Testing a trial state with one node for a sech-type well in two-dimensional hyperbolic space

(a) A particle in two-dimensional hyperbolic space of curvature −1 has H = −∇² + V with V = −20 sech²r + 16 sech⁴r (ħ²/2m = 1), where r is the distance from a fixed point. E₀ < E₁ < … are its levels among radial states. Here ∇²ψ = ψ″ + ψ′ coth r, with weight sinh r. Put y = sech²r ∈ (0, 1], so that y′ = −2y tanh r, tanh²r = 1 − y and V = 16y² − 20y. The state ψ = (y − 2/5)φ with φ = sech²r has as many nodes as the eigenfunction of E₁, and mean energy C. Prove or refute the claim E₁ ≤ C.
(b) As in (a), with V = −60 sech²r + 16 sech⁴r (which becomes 16y² − 60y), ψ = (y − 3/4)φ and φ = sech⁶r.

Bounds are rounded outwards (lower ones down, upper ones up), and C is rounded towards E₁. Gaps and percentages come from the rounded numbers as printed.

(a) The variational principle covers the trial state only if it is orthogonal to the exact lowest state. Here ψ′/φ = (4/5 − 4y) tanh r. Averaging over the normalized φ², ⟨yⁿ⁺¹⟩/⟨yⁿ⟩ = (2n + 3)/(2n + 5), so ⟨y⟩ = 3/5, ⟨y²⟩ = 3/7, ⟨y³⟩ = 1/3 and ⟨y⁴⟩ = 3/11. Then
  norm = ⟨4/25 − 4y/5 + y²⟩ = 4/25 − 12/25 + 3/7 = 19/175
  kinetic = ⟨16/25 − 176y/25 + 112y²/5 − 16y³⟩ = 16/25 − 528/125 + 48/5 − 16/3 = 256/375
  potential = ⟨−16y/5 + 464y²/25 − 164y³/5 + 16y⁴⟩ = −48/25 + 1392/175 − 164/15 + 48/11 = −3092/5775
so C = (256/375 − 3092/5775)/(19/175) = 4252/3135 > 1.356.

Let ξ = P exp(−∫W dr) have one node. States that vanish at ξ's node form a subspace of codimension one, on which Barta's argument works on each side, so E₁ ≥ inf U with U = Hξ/ξ = V + div W − W² + (2WP′ − ∇²P)/P and div W = W′ + W coth r. W is chosen to cancel the pole, and primes mean d/dr. Take P = y − 2/5 and W = (11/12 − 15y/8) tanh r. Then
  2WP′ − ∇²P = −17y/3 + 103y²/6 − 15y³/2 = (85y/6 − 15y²/2)(y − 2/5)
  V + div W − W² = 11/144 − 931y/72 + 219y²/64 + 225y³/64
  U = 11/144 + 89y/72 − 261y²/64 + 225y³/64
  U − 3/40 = 1/720 + 89y/72 − 261y²/64 + 225y³/64 = (225/64)y(y − 29/50)² + 1/720 + 3079y/57600 ≥ 0
so E₁ ≥ 3/40 = 0.075.

A second Ritz value is always an upper bound. Take φ = (sech r)^(2/3) and the orthogonal χ = (y − 1/7)φ. Matrix elements are taken as (g, Hh) = ∫(g′h′ + Vgh). Averaging over the normalized φ², ⟨yⁿ⁺¹⟩/⟨yⁿ⟩ = (6n + 1)/(6n + 7), so ⟨y⟩ = 1/7, ⟨y²⟩ = 1/13, ⟨y³⟩ = 1/19 and ⟨y⁴⟩ = 1/25. Then
  (φ, Hφ) = ⟨4/9 − 184y/9 + 16y²⟩ = 4/9 − 184/63 + 16/13 = −340/273
  (φ, Hχ) = ⟨−4/63 + 296y/63 − 1516y²/63 + 16y³⟩ = −4/63 + 296/441 − 1516/819 + 16/19 = −4856/12103
  (χ, Hχ) = ⟨4/441 − 136y/147 + 2008y²/147 − 1996y³/63 + 16y⁴⟩ = 4/441 − 136/1029 + 2008/1911 − 1996/1197 + 16/25 = −211464/2118025
  ‖χ‖² = ⟨1/49 − 2y/7 + y²⟩ = 1/49 − 2/49 + 1/13 = 36/637
The Ritz values solve (E + 340/273)(E + 5874/3325) = 5895184/2069613, so E₀ ≤ −27899/18525 − √((33793/129675)² + 5895184/2069613) < −3.213 and E₁ ≤ −27899/18525 + √((33793/129675)² + 5895184/2069613) < 0.202. That is less than C, so the claim is true here.

So 0.075 ≤ E₁ ≤ 0.202, a gap of 3.3% of the spacing E₁ − E₀ (3.86). Numerically (uncertified) E₁ ≈ 0.1316. On the same scale the lower bound misses it by 1.5%, and the upper by 1.8%.

(b) Here ψ′/φ = (9/2 − 8y) tanh r. Averaging over the normalized φ², ⟨yⁿ⁺¹⟩/⟨yⁿ⟩ = (2n + 11)/(2n + 13), so ⟨y⟩ = 11/13, ⟨y²⟩ = 11/15, ⟨y³⟩ = 11/17 and ⟨y⁴⟩ = 11/19. Then
  norm = ⟨9/16 − 3y/2 + y²⟩ = 9/16 − 33/26 + 11/15 = 83/3120
  kinetic = ⟨81/4 − 369y/4 + 136y² − 64y³⟩ = 81/4 − 4059/52 + 1496/15 − 704/17 = 3407/6630
  potential = ⟨−135y/4 + 99y² − 84y³ + 16y⁴⟩ = −1485/52 + 363/5 − 924/17 + 176/19 = −87967/83980
so C = (3407/6630 − 87967/83980)/(83/3120) < −20.058.

The Pöschl–Teller potential V₀ = −42y has levels eₙ = 1/4 − (11/2 − 2n)² for n < 11/4, and a continuum from 1/4. Since
  V − V₀ + 81/16 = 81/16 − 18y + 16y² = 16(y − 9/16)² ≥ 0
min–max gives E₁ ≥ −12 − 81/16 = −273/16. That exceeds C, so the claim is false.

Take φ = sech⁴r and the orthogonal χ = (y − 7/9)φ. Averaging over the normalized φ², ⟨yⁿ⁺¹⟩/⟨yⁿ⟩ = (2n + 7)/(2n + 9), so ⟨y⟩ = 7/9, ⟨y²⟩ = 7/11, ⟨y³⟩ = 7/13 and ⟨y⁴⟩ = 7/15. Then
  (φ, Hφ) = ⟨16 − 76y + 16y²⟩ = 16 − 532/9 + 112/11 = −3260/99
  (φ, Hχ) = ⟨−112/9 + 748y/9 − 868y²/9 + 16y³⟩ = −112/9 + 5236/81 − 6076/99 + 112/13 = −6496/11583
  (χ, Hχ) = ⟨784/81 − 6748y/81 + 14284y²/81 − 1088y³/9 + 16y⁴⟩ = 784/81 − 47236/729 + 99988/891 − 7616/117 + 112/15 = −273112/521235
  ‖χ‖² = ⟨49/81 − 14y/9 + y²⟩ = 49/81 − 98/81 + 7/11 = 28/891
The Ritz values solve (E + 3260/99)(E + 9754/585) = 1507072/150579, so E₀ ≤ −17733/715 − √((52303/6435)² + 1507072/150579) < −33.523 and E₁ ≤ −17733/715 + √((52303/6435)² + 1507072/150579) < −16.079.

So −17.063 ≤ E₁ ≤ −16.079, a gap of 5.7% of the spacing E₁ − E₀ (17.4). Numerically (uncertified) E₁ ≈ −16.1039. On the same scale the lower bound misses it by 5.5%, and the upper by 0.14%.